Delsarte–Yudin and Cohn–Woo three-point bounds for 26 particles on the sphere S³ with the Coulomb repulsion 1/r

N = 26 classical particles lie on the unit sphere in ℝ⁴, and r is the chord between two. The energy E sums 1/r over all 325 pairs, and E₀ is its minimum.

Bounds are rounded outwards (lower ones down, upper ones up). The percentages that pairs and triples leave or close come from the printed bounds, and shares of the slack are rounded so that they add up.

With t = x·y = 1 − r²/2, a pair has f(t) = 1/(2 − 2t)^(1/2). The zonal polynomials of S³ are P₁ = t, P₂ = (4t² − 1)/3, P₃ = 2t³ − t, P₄ = (16t⁴ − 12t² + 1)/5, P₅ = (16t⁵ − 16t³ + 3t)/3, P₆ = (64t⁶ − 80t⁴ + 24t² − 1)/7, … By the addition theorem, each structure factor S_k = 1 + (1/13) Σ_pairs P_k(t) is a sum of squares. For h = Σ c_k P_k,
E = 338 c₀ − 13 h(1) + Σ_pairs (f − h) + 13 Σ_(k≥1) c_k S_k,
so E₀ ≥ 338 c₀ − 13 h(1) if h ≤ f and c₁, c₂, … ≥ 0.

Where should h touch f? The uniform moments are ⟨t^j⟩ = 0, 1/4, 0, 1/8, 0, 5/64, … If S₁ to S_m vanished, a particle's 25 partners would have Σ t^j = 26⟨t^j⟩ − 1 = −1, 11/2, −1, 9/4, −1, 33/32, … up to j = m. Rule m, the Gauss or Radau quadrature for these sums, puts w partners at each root t of a polynomial. As f's derivatives are nonnegative, its Hermite interpolant there is an h ≤ f. Each has c_k ≥ 0, and proves E₀ ≥ 13 Σ w f. The last column is the rule's own 1 + Σ w P_(m+1)(t), which no real configuration can make negative. All entries are calculated from the unrounded t and w.
m | polynomial | t (w) | f(t) | lower bound | S_(m+1)
1 | 25t + 1 | −1/25 (25) | 0.6934 | 225.3 | −7.3
2 | (t + 1)(16t − 3) | −1 (4.79), 3/16 (20.21) | 0.5000, 0.7845 | 237.23 | −7.3
3 | 14t² + 2t − 3 | −0.540 (11.66), 0.397 (13.34) | 0.5698, 0.9106 | 244.28 | −3.0
4 | (t + 1)(18t² − 2t − 3) | −1 (1.53), −0.356 (12.68), 0.468 (10.8) | 0.5000, 0.6071, 0.9691 | 245.981 | −1.9
5 | 12t³ + 6t² − 4t − 1 | −0.789 (4.23), −0.211 (11.32), 1/2 (9.45) | 0.5287, 0.6425, 1.000 | 246.491 | 1.2
At m = 6, the rule has a root outside (−1, 1). Rule 5 has S₇ = 4.3, S₈ = 0.32, S₉ = −1.2, S₁₀ = 1.4, S₁₁ = 0.96. Imposing S_k ≥ 0 up to k = 20 gives 246.538.

For an explicit h of degree 5, round the nodes to −0.8, −0.8, −0.2, −0.2, 0.5, 0.5 (doubled where h is tangent). Calculated unrounded and shown to 5 decimals, f's divided differences are
order 0: 0.52705, 0.52705, 0.6455, 0.6455, 1, 1
order 1: 0.1464, 0.19742, 0.26896, 0.50643, 1
order 2: 0.08503, 0.11923, 0.33925, 0.7051
order 3: 0.05701, 0.16925, 0.52264
order 4: 0.08634, 0.27184
order 5: 0.14269
h = 0.52705 + 0.1464(t + 0.8) + 0.08503(t + 0.8)² + 0.05701(t + 0.8)²(t + 0.2) + 0.08634(t + 0.8)²(t + 0.2)² + 0.14269(t + 0.8)²(t + 0.2)²(t − 0.5)
= 0.70627 + 0.34562t + 0.25309t² + 0.27534t³ + 0.30038t⁴ + 0.14269t⁵
= 0.80709 + 0.52789 P₁ + 0.35878 P₂ + 0.20902 P₃ + 0.09387 P₄ + 0.02676 P₅.
Here f − h = (t + 0.8)²(t + 0.2)²(t − 0.5)² f⁽⁶⁾(ξ)/720 ≥ 0, h(1) = 2.0234 and E₀ ≥ 246.49.

Could real particles follow rule 5? Call its shells A, B, C. The polynomials ℓ_a = Σ ℓ_ak P_k that are 1 on shell a and 0 on the others are 0.194 − 0.388 P₁ + 1.008 P₂, 0.3515 − 0.7029 P₁ − 1.8262 P₂, 0.4545 + 1.0909 P₁ + 0.8182 P₂. Sums of their products would be uniform averages, so a pair in shell c, at t, would carry 26 Σ ℓ_ak ℓ_bk P_k(t)/n_k − ℓ_a(1)δ_bc − ℓ_b(1)δ_ac triangles with the other sides a and b, where n_k = 1, 4, 9 counts harmonics. The table uses the unrounded t and ℓ, and takes each triangle on one of its sides.
ab on c | Gram determinant | count
AA on A | −1.847 | 0.035
AB on A | −0.552 | −0.086
AC on A | 0.128 | 3.281
BB on A | 0.218 | 5.458
BC on A | 0.25 | 5.944
CC on A | −0.516 | 0.23
BB on B | 0.847 | 4.25
BC on B | 0.705 | 4.025
CC on B | 0.35 | 3.208
CC on C | 0.5 | 4.512
The count is negative for AB on A. The count is positive, although a negative determinant forbids the triangle, for AA on A and CC on A.

For three distinct particles x, y, z let u = x·y, v = x·z, p = y·z − uv and q = (1 − u²)(1 − v²). The zonal polynomials of the azimuths about x become Q₀ = 1, Q₁ = p, Q₂ = (3p² − q)/2, Q₃ = (5p³ − 3pq)/2, Q₄ = (35p⁴ − 30p²q + 3q²)/8, Q₅ = (63p⁵ − 70p³q + 15pq²)/8, … Averaged over triples, M_k[i, j] = 24⟨u^i v^j Q_k⟩ + ⟨u^(i+j) (1 − u²)^k⟩ is positive semidefinite, by the same addition theorem, and the Gram determinant requires q ≥ p². A semidefinite program adds this up to total degree D, and interval arithmetic verifies its bound.
D | moments | nearest shells t (w) with w > 0.06, uncertified | lower bound | seconds
10 | 66 | −0.82 (3.4), −0.39 (5.3), −0.11 (7.2), 0.51 (9.1) | 246.539 | 0.2
12 | 101 | …, −0.41 (4.4), −0.16 (7.2), 0.04 (1), 0.48 (4.8), 0.53 (4.4) | 246.556 | 0.7
14 | 146 | …, −0.6 (1.7), −0.31 (5.9), −0.09 (5.4), 0.38 (1.3), 0.52 (7.9) | 246.583 | 4.1
16 | 203 | …, −0.38 (3.3), −0.21 (6.2), 0.02 (2.3), 0.43 (2.7), 0.53 (6.5) | 246.608 | 32

The best of 1000 numerical descents has, numerically, 2 kinds of site (24 + 2), with t from −1 to 0.564. Its verified energy gives 246.608 ≤ E₀ ≤ 246.712. Random positions average 275.87, so the correlation energy (the amount that the upper bound saves) is 29.16. Pairs alone leave 0.60% of the correlation energy. Triples close 0.6% of that at D = 10, 10.3% at D = 12, 25.9% at D = 14 and 40.2% at D = 16, leaving 0.36%.

At D = 14 the gain over pairs (uncertified) falls to 86% without M₀, 2% without M₁, 30% without M₂, 54% without M₃ and 84% without M₅. It stays above 95% without any one of q ≥ p² and M₄. These tests don't cover the other constraints. At D = 16, S₁ to S₉ are 0, 0.00022, 0, 0.0047, 0.00018, 1.8, 3.2, 0.43, 0.16 in the relaxed optimum (where 0 means under 10⁻⁴) and 0, 0.0033, 0, 0.043, 0, 1.9, 2.8, 0.74, 0.018 in the trial. On the trial, the certificate's slack comes from penalized triangles (23%), M₁ (16%), M₃ (16%), M₅ (13%), M₂ (11%), M₄ (10%) and smaller terms (11%). No pair's slack can exceed the gap, so interval bounds on it show that a ground state has every r ≥ 0.37.